Sturmian bounds for H₉⁸⁺ as an evenly spaced chain

Nuclei 1–9, each of charge 1, are fixed on the z axis at 0, 0.5, 1, 1.5, 2, 2.5, 3, 3.5 and 4. An electron in ℝ³, at distances r₁, …, r₉ from them, has H = −½Δ − 1/r₁ − … − 1/r₉ in atomic units. We enclose its ground energy E.

Bounds are rounded outwards (lower ones down, upper ones up), and the ratios Mv/v up for E's lower bound and down for its upper one. Gaps and percentages of −E come from the printed bounds.

The point group D∞h makes the sites within {1,9}, {2,8}, {3,7} and {4,6} equivalent. The table gives the distances Rᵢⱼ, the potential of the other charges Zⱼ, and ⟨H⟩ (rounded up) in each nucleus's own 1s orbital. Distances, overlaps and matrices are shown rounded, but used unrounded.
site | to 1,9 | to 2,8 | to 3,7 | to 4,6 | to 5 | Σ Zⱼ/Rᵢⱼ | 1s energy
1 | 4 | 0.5, 3.5 | 1, 3 | 1.5, 2.5 | 2 | 5.44 | −4.43
2 | 0.5, 3.5 | 3 | 0.5, 2.5 | 1, 2 | 1.5 | 7.19 | −5.08
3 | 1, 3 | 0.5, 2.5 | 2 | 0.5, 1.5 | 1 | 7.90 | −5.52
4 | 1.5, 2.5 | 1, 2 | 0.5, 1.5 | 1 | 0.5 | 8.23 | −5.78
5 | 2 (×2) | 1.5 (×2) | 1 (×2) | 0.5 (×2) | – | 8.33 | −5.86
Site 5 gives E ≤ −5.86, and merging all 9 units of charge gives E ≥ −40.5.

In the inner product of −½Δ + k²/2, k/rᵢ = Σₙ Pᵢₙ/n, where Pᵢₙ projects on the n² Sturmians of shell n about site i (hydrogen orbitals, all with exponent k). So H ≥ −k²/2 exactly when K = Σ ZᵢPᵢₙ/n is at most k (Birman–Schwinger). Past shell N, replacing 1/n by 1/(N+1) raises K and gives a lower bound on E, while replacing it by 0 gives an upper bound. As Σₙ Pᵢₙ = 1, either leaves a finite matrix.

For N = 1, K ≤ 4.5 + ½Σ ZᵢPᵢ₁, and that sum's nonzero eigenvalues are those of Mᵢⱼ = S(Rᵢⱼ)Zⱼ, with the overlap S(R) = (1+kR)e^(−kR). For a positive v, the top one lies between the least and greatest (Mv)ᵢ/vᵢ (Collatz–Wielandt). At k = 5.4, S(0.5) = 0.249, S(1) = 0.029, S(1.5) = 0.0028 and the rest are under 0.0005. Here are M, with its columns summed over equivalent sites, and a v:
M | 1,9 | 2,8 | 3,7 | 4,6 | 5 | v | Mv/v
1 | 1.000 | 0.249 | 0.029 | 0.003 | <0.001 | 1 | 1.281
2 | 0.249 | 1.000 | 0.249 | 0.029 | 0.003 | 1 | 1.530
3 | 0.029 | 0.249 | 1.000 | 0.251 | 0.029 | 1 | 1.559
4 | 0.003 | 0.029 | 0.251 | 1.029 | 0.249 | 1 | 1.561
5 | <0.001 | 0.006 | 0.058 | 0.497 | 1 | 1 | 1.562
So K ≤ 4.5 + 1.562/2 ≤ 5.4, and E ≥ −14.58.
For the upper bound, K ≥ Σ ZᵢPᵢ₁. At k = 2.7, S(0.5) = 0.609, S(1) = 0.249, S(1.5) = 0.088, S(2) = 0.029, S(2.5) = 0.0091, S(3) = 0.0028, S(3.5) = 0.00082 and the rest are under 0.0005. Here are M, with its columns summed over equivalent sites, and a v:
M | 1,9 | 2,8 | 3,7 | 4,6 | 5 | v | Mv/v
1 | 1.000 | 0.610 | 0.251 | 0.097 | 0.029 | 9 | 2.735
2 | 0.610 | 1.003 | 0.618 | 0.278 | 0.088 | 14 | 2.718
3 | 0.251 | 0.618 | 1.029 | 0.697 | 0.249 | 18 | 2.700
4 | 0.097 | 0.278 | 0.697 | 1.249 | 0.609 | 20 | 2.753
5 | 0.058 | 0.176 | 0.497 | 1.218 | 1 | 21 | 2.728
So K reaches 2.700 ≥ 2.7, and E ≤ −3.645.

More shells, with k tuned, give these bounds in interval arithmetic. Only functions invariant under D∞h are needed, as the ground state is positive.
N | functions | tail 9/(N+1) | lower | upper | gap/(−E) | time
1 | 5 | 9/2 | −14.0 | −3.6 | 136% | 40 ms
2 | 14 | 3 | −9.51 | −5.05 | 58% | 30 ms
3 | 28 | 9/4 | −8.37 | −6.15 | 29% | 30 ms
4 | 46 | 9/5 | −7.95 | −6.80 | 15% | 30 ms
6 | 96 | 9/7 | −7.74 | −7.46 | 3.6% | 50 ms
8 | 164 | 1 | −7.694 | −7.614 | 1.0% | 70 ms
12 | 354 | 9/13 | −7.680 | −7.664 | 0.21% | 0.2 s
16 | 616 | 9/17 | −7.6773 | −7.6716 | 0.074% | 0.5 s
20 | 950 | 3/7 | −7.6765 | −7.6737 | 0.036% | 1.5 s
From N = 12 to 20 the gap falls like N^−3.4. The upper bound passes site 5's −5.86 by N = 3. An uncertified Ritz calculation in 387 Gaussians gives −7.6754.

A cut only misprices the weight beyond it. Here, uncertified, are the N = 20 trial state's weights ⟨Pᵢₙ⟩ in percent, the Gaussians' ⟨1/rᵢ⟩ = −∂E/∂Zᵢ, and the same derivative of the N = 2 lower bound.
site | n=1 | 2 | 3 | 4 | 5 | 6 | 7 | n>7 | ⟨1/rᵢ⟩ | at N=2
1 | 1.0 | 4.7 | 11.9 | 19.0 | 21.3 | 17.2 | 10.6 | 14.3 | 0.560 | 1.22
2 | 5.9 | 13.4 | 21.3 | 21.9 | 17.0 | 9.6 | 4.7 | 6.2 | 0.794 | 1.43
3 | 19.0 | 24.2 | 24.6 | 15.6 | 9.0 | 3.5 | 1.7 | 2.4 | 1.16 | 1.73
4 | 37.0 | 31.0 | 20.0 | 6.2 | 3.7 | 0.7 | 0.6 | 0.8 | 1.55 | 1.99
5 | 46.0 | 32.7 | 16.3 | 2.0 | 2.2 | <0.1 | 0.4 | 0.4 | 1.73 | 2.09
So ⟨−½Δ⟩ ≈ −7.675 + 2×0.560 + 2×0.794 + 2×1.16 + 2×1.55 + 1.73 ≈ 2.2. Cutting only some sites from 16 shells to 2 drops the lower bound from −7.678 to −8.380 for {1,9} (9.1% of −E), −8.117 for {2,8} (5.7%), −7.898 for {3,7} (2.9%), −7.763 for {4,6} (1.1%) and −7.696 for {5} (0.23%).

Taking one nucleus away, with the others fixed, releases its repulsion less the rise in E:
removed | N | new E | repulsion lost | net energy released
1 | 16 | [−7.1653, −7.1611] | [5.4357, 5.4358] | [4.9203, 4.9274]
2 | 16 | [−7.0143, −7.0092] | [7.1857, 7.1858] | [6.5184, 6.5264]
3 | 16 | [−6.7932, −6.7872] | 7.9 | [7.0107, 7.0195]
4 | 16 | [−6.4891, −6.4821] | [8.2333, 8.2334] | [7.0389, 7.0488]
5 | 16 | [−6.2212, −6.2140] | [8.3333, 8.3334] | [6.870, 6.881]
Losing nucleus 4 provably releases most among these.